Ground-state bootstrap of two coupled Kerr oscillators with three-photon driving

Bosonic modes a and b have, with no cut-off on the number of quanta,
  H = a†²a² + a†a + (a†³ + a³) + b†²b² + b†b + (b†³ + b³) + 2(a†b† + ab).
Bound its lowest eigenvalue E₀ on both sides.

Bounds, including derived ones, are rounded outwards (lower ones down, upper ones up). Widths and growth factors come from the printed numbers, and keep two significant digits.

H conserves a†a − b†b modulo 3. Means are taken in a ground state, averaged over all phase rotations that fix H, (a, b) → (b, a) and complex conjugation, so they are real. The equations of motion are
  [a, H] = 2a†a² + 3a†² + a + 2b†
  [b, H] = 2b†b² + 3b†² + 2a† + b
Stationarity, ⟨[O, H]⟩ = 0, gives
  O = ab: 2⟨a†a²b⟩ + 2⟨b†ab²⟩ + 3⟨b†a²⟩ + 3⟨b†²a⟩ + 2⟨a†a⟩ + 2⟨ab⟩ + 2⟨b†b⟩ + 2 = 0
  O = a³: 6⟨a†a⁴⟩ + 9⟨a†²a²⟩ + 9⟨a³⟩ + 6⟨b†a²⟩ + 18⟨a†a⟩ + 6 = 0
  O = b³: 6⟨b†b⁴⟩ + 9⟨b†²b²⟩ + 6⟨b†²a⟩ + 9⟨b³⟩ + 18⟨b†b⟩ + 6 = 0
No operator lowers the ground energy, so ⟨O†[H, O]⟩ ≥ 0:
  O = a: −2⟨a†²a²⟩ − 3⟨a³⟩ − ⟨a†a⟩ − 2⟨ab⟩ ≥ 0
  O = a†: 2⟨a†²a²⟩ + 3⟨a³⟩ + 5⟨a†a⟩ + 2⟨ab⟩ + 1 ≥ 0
  O = a†a: −9⟨a³⟩ − 2⟨ab⟩ ≥ 0
  O = a†b: 2⟨a†²b†a²b⟩ − 2⟨a†b†²ab²⟩ + 3⟨b†a³b⟩ − 3⟨a†ab³⟩ − 2⟨a†a²b⟩ + 4⟨a†b†ab⟩ + 2⟨b†ab²⟩ − 2⟨b†²b²⟩ − 3⟨b³⟩ − 4⟨ab⟩ ≥ 0

For a short certificate, H equals −11.3 + Σ v†Gv, where the positive pivots of G's Gaussian elimination show that it is a sum of squares:
  v = (ab, b†b, a†a, 1), G = [0.0775, 0, −0.126, 0.606; 0, 0.385, −0.10675, −0.9585; −0.126, −0.10675, 0.251, −0.773; 0.606, −0.9585, −0.773, 7.66], pivots ≈ 0.078, 0.39, 0.017, 0.36
    v†Gv = 0.251a†²a² − 0.126(a†²b†a + a†a²b) − 0.136a†b†ab + 0.385b†²b² − 1.295a†a + 0.606(a†b† + ab) − 1.532b†b + 7.66
  v = (a², b†a, b, a†), G = [0.749, 0.126, 0.106, 1; 0.126, 0.136, −0.297, −0.106; 0.106, −0.297, 0.892, 0.902; 1, −0.106, 0.902, 2], pivots ≈ 0.75, 0.11, 0.014, 0.0046
    v†Gv = 0.749a†²a² + 0.126(a†²b†a + a†a²b) + 0.136a†b†ab + (a†³ + a³) − 0.297(a†b² + b†²a) + 2.136a†a + 0.902(a†b† + ab) + 0.892b†b + 2
  v = (b², a, b†), G = [0.615, 0.297, 1; 0.297, 0.159, 0.492; 1, 0.492, 1.64], pivots ≈ 0.62, 0.016, 0.0087
    v†Gv = 0.615b†²b² + 0.297(a†b² + b†²a) + (b†³ + b³) + 0.159a†a + 0.492(a†b† + ab) + 1.64b†b + 1.64
So E₀ ≥ −11.3.

By themselves, squares O†O with O above degree 2 add nothing, since their leading terms can't cancel. They count in the rows that impose both ⟨O†O⟩ ≥ 0 and ⟨O†[H, O]⟩ ≥ 0. The table has the least and greatest ⟨H⟩ that the constraints allow, for all O up to a degree, from exactly checked semidefinite duals. The width between them is relative to 2.73, the best upper bound's gain over the best coherent state, whose energy is about −4.251.

constraints | free moments | lower | upper | width | seconds
squares only | 8 | −9.99 | none | — | 0.03
both, degree 2 | 12 | −9.99 | −2.28 | 2.8 | 0.08
both, degree 3 | 29 | −7.57 | −4.07 | 1.3 | 0.2
both, degree 4 | 52 | −7.005 | −6.15 | 0.31 | 0.9
both, degree 5 | 78 | −6.982672 | −6.74 | 0.089 | 4
both, degree 6 | 121 | −6.98263918 | −6.98246 | 6.6×10⁻⁵ | 29

A trial state with 30 oscillator states a mode gives E₀ ≤ −6.98263916. With constraints left out at degree 5, each bound's distance from the opposite end of the best interval, [−6.98263918, −6.98263916], grows by the factor in brackets:

restriction | lower | upper
O above degree 2 only annihilates | −8.99 (×61000) | −3.51 (×14)
O above degree 2 has at most one creation operator | −7.09 (×3300) | −5.92 (×4.4)
no O above degree 2 mixes modes | −7.26 (×8400) | −4.14 (×12)
⟨O†[H, O]⟩ ≥ 0 only to degree 4, stationarity kept | −6.98301 (×11) | −6.61 (×1.5)
⟨O†O⟩ only to degree 4 | −6.98357 (×28) | −6.56 (×1.7)

With ⟨H⟩ at most the trial state's energy, the constraints bound other means, beside uncertified values.

mean of | certified at degree 5 | an optimum with squares only
a†a | [2.09722, 2.09730] | 2.99
a†²a² | [5.27648, 5.27667] | 7.63
a†b† + ab | [−3.56945, −3.56935] | −5.04
a†b†ab | [4.85831, 4.85849] | 10.61

The best coherent state, rounded to a = 0.9 − 1.2i and b = −1.5 − 0.2i, gives E₀ ≤ −4.221. The ratio ⟨a†²a²⟩/⟨a†a⟩² is in [1.1995, 1.1997], so the quanta are bunched. The covariance of a†a and b†b is positive, in [0.45964, 0.46016].